Lower bounds from smaller clusters, for charges (+2, −1, −1, +1) of masses (10, 2, 2, 1)

Four point charges move in continuous three-dimensional space, with H = Σ pᵢ²/2mᵢ + Σᵢ<ⱼ qᵢqⱼ/rᵢⱼ and ħ = 1. Particles 1 to 4 have charges +2, −1, −1, +1 and masses 10, 2, 2, 1. E is the bottom of the spectrum, at zero total momentum, with identical particles symmetric in space. Labels such as 12 name groups of particles. Bound E by splitting H.

Bounds are rounded outwards (lower ones down, upper ones up). Gaps, and percentages of them, come from the printed numbers.

If H is split into pieces, E is at least the sum of their ground energies. An attraction −g/r with kinetic energy νk²/2, where the momentum k is conjugate to the separation, has the ground energy −g²/(2ν). An isolated pair has ν = 1/mᵢ + 1/mⱼ:
attracting pairs | g | ν | energy alone
12, 13 | 2 | 0.6 | −10/3
24, 34 | 1 | 1.5 | −1/3

Drop the repulsions (14, 23) and divide each particle's kinetic energy equally among its attractions. Rounded down, the pairs get ν₁₂ = ν₁₃ = 0.3; ν₂₄ = ν₃₄ = 0.75, so E ≥ −½[2 × 4/0.3 + 2 × 1/0.75] ≥ −14.667. Better, particle 1 gives 0.5 to 12 and 0.5 to 13; 2 gives all to 12; 3 gives all to 13; 4 gives 0.5 to 24 and 0.5 to 34. Then ν₁₂ = ν₁₃ = 0.55; ν₂₄ = ν₃₄ = 0.5, and E ≥ −½[2 × 4/0.55 + 2 × 1/0.5] ≥ −9.273.

At zero total momentum p₁ can be eliminated, and any combination Σcₙpₙ with cⱼ − cᵢ = 1 (and c₁ = 0) is conjugate to the separation of i and j. A semidefinite program picks
k₁₂ = p₂ + 0.091p₃ + 0.255p₄, ν₁₂ = 0.581
k₁₃ = 0.091p₂ + p₃ + 0.255p₄, ν₁₃ = 0.581
k₂₄ = −0.135p₂ + 0.03p₃ + 0.865p₄, ν₂₄ = 0.683
k₃₄ = 0.03p₂ − 0.135p₃ + 0.865p₄, ν₃₄ = 0.683
To three decimals, Σνk² is 0.599p₂² + 0.599p₃² + 1.098p₄² + 0.2p₂·p₃ + 0.199p₂·p₄ + 0.199p₃·p₄, and twice the kinetic energy is 0.6p₂² + 0.6p₃² + 1.1p₄² + 0.2p₂·p₃ + 0.2p₂·p₄ + 0.2p₃·p₄. Unrounded, the latter minus the former is positive semidefinite. So E ≥ −½[2 × 4/0.581 + 2 × 1/0.683] ≥ −8.349.

A triple can also keep part of a repulsion. Each takes a positive part of the kinetic form, which fixes its three ν (rounded here, with their shares of the isolated values; the rest of each is spent in triples that lack that pair). Its energy is at least inf (hφ)/φ for its Hamiltonian h and any φ > 0 (Barta). Here log φ is a polynomial of 255 terms in compactified distances, and Bernstein expansions verify the infimum. With optimized shares:
123: potential −1.62/r₁₂ − 1.62/r₁₃ + 1/r₂₃, with ν₁₂ = 0.4661 (78%), ν₁₃ = 0.4661 (78%), ν₂₃ = 0.7284 (73%). Its pair 12 alone would have −2.815, and the triple is above −3.7689.
124 (and likewise 134): potential −0.38/r₁₂ − 1/r₂₄ + 1/r₁₄, with ν₁₂ = 0.1339 (22%), ν₂₄ = 0.9353 (62%), ν₁₄ = 0.3758 (34%). Its pair 12 alone would have −0.5392, and the triple is above −0.5416.
No attraction goes to 234. So E ≥ −3.7689 − 2 × 0.5416 ≥ −4.853.

From above, the separately calculated fragments 123 + 4 give E ≤ −4.816, which 200 correlated Gaussians don't improve. Relative to that energy:
pieces | E ≥ | gap | seconds
pairs, equal shares | −14.667 | 205% | –
pairs, tuned shares | −9.273 | 93% | –
pairs, mixed momenta | −8.349 | 73% | 0.02
triples | −4.853 | 0.77% | 37
Thus −4.853 ≤ E ≤ −4.816, from the row for triples. Triples close 99% of the gap that pairs leave.

The rest is uncertified. The triples' own trial energies add up to −4.838, so up to about 41% of their gap comes from bounding them, and the rest from the splitting. With the repulsions dropped, the best triples would give about −8.25. The last column is the loss, relative to |E|, of the best splitting without that triple and its copies.
triple | loss without it
123 | 39%
124 (×2) | 30%